The lowest P° level of four bosons on a centre of charge 5, from its neighbours in Z

Four identical spinless bosons of unit mass and charge −1 move around a fixed charge Z = 5. In the continuum and in atomic units, H = Σᵢ(pᵢ²/2 − 5/rᵢ) + Σᵢ<ⱼ 1/rᵢⱼ. The sector P° has L = 1 and odd parity, with multiplets at E₁ ≤ E₂ ≤ …. Separate calculations give lower bounds on E₁ for two other values of the attracting charge Z, and for each a trial state with kinetic energy at most T, ⟨Σ1/rᵢ⟩ at least A and repulsion at most B:
Z | E₁ ≥ | T | A | B
4 | −17.4841 | 17.4238 | 10.3718 | 6.6398
6 | −44.6523 | 44.6518 | 16.8577 | 11.8433
What do these prove about E₁ at Z = 5, with no new integrals?

Bounds are rounded outwards (lower ones down, upper ones up), with square roots rounded up and E₁/Z² down. Gaps come from the printed bounds.

E₁ is a minimum over states, so each row gives an upper bound T − 5A + B. Shrinking all lengths by s makes that s²T − s(5A − B), whose least value is −(5A − B)²/(4T).
From Z = 4: 5A − B = 45.2192, so E₁ ≤ −27.7954 as it stands, and E₁ ≤ −29.3388 at s ≈ 1.2976.
From Z = 6: 5A − B = 72.4452, so E₁ ≤ −27.7934 as it stands, and E₁ ≤ −29.3846 at s ≈ 0.8112.

Without repulsion the sector begins with 1s³2p at −40.625, so E₁ ≥ −(13/8)Z² ≥ −40.625. Gaps below are measured from −29.3846, relative to the 11.2404 between these two.

1. In lengths 1/Z, H/Z² has a unit attracting charge and a positive repulsion of strength 1/Z. So E₁/Z² can only rise as Z falls, and E₁ ≥ (5/6)² × (−44.6523) ≥ −31.0086, a gap of 14%.
2. A minimum of linear functions of Z is concave, and lies above its chords. As 5 = (1/2)·4 + (1/2)·6, E₁ ≥ (1/2)(−17.4841) + (1/2)(−44.6523) ≥ −31.0682, a gap of 15%. Even −(13/8)Z² alone would lose (13/8) × 1 × 1 = 1.63 to this chord, against the 1.68 lost here.
3. Likewise E₁/Z² is concave in 1/Z. As 1/5 = (2/5)/4 + (3/5)/6, E₁ ≥ 25[(2/5)(−1.0927563) + (3/5)(−1.2403417)] ≥ −29.5327, a gap of 1.3%.
4. By the dilation above, √(−E₁) is a maximum of the linear functions (ZA − B)/(2√T), so it's convex in Z. Then √(−E₁) ≤ (1/2) × 4.181400 + (1/2) × 6.682238, and E₁ ≥ −29.5047, a gap of 1.1%.
5. Its slope never exceeds the limit √(13/8), so Z = 4 alone gives √(−E₁) ≤ 4.181400 + 1 × 1.274755, and E₁ ≥ −29.7697, a gap of 3.4%.

Thus −29.5047 ≤ E₁ ≤ −29.3846, by step 4. Uncertified, an interpolation of separate variational energies at Z = 4, 6, 10 and 18 gives E₁ ≈ −29.4164, and step 4 with those energies as inputs gives −29.4652. So of the gap of 0.1201, about 0.0318 is in the borrowed trial state, 0.0488 in the chord and 0.0395 in the given lower bounds.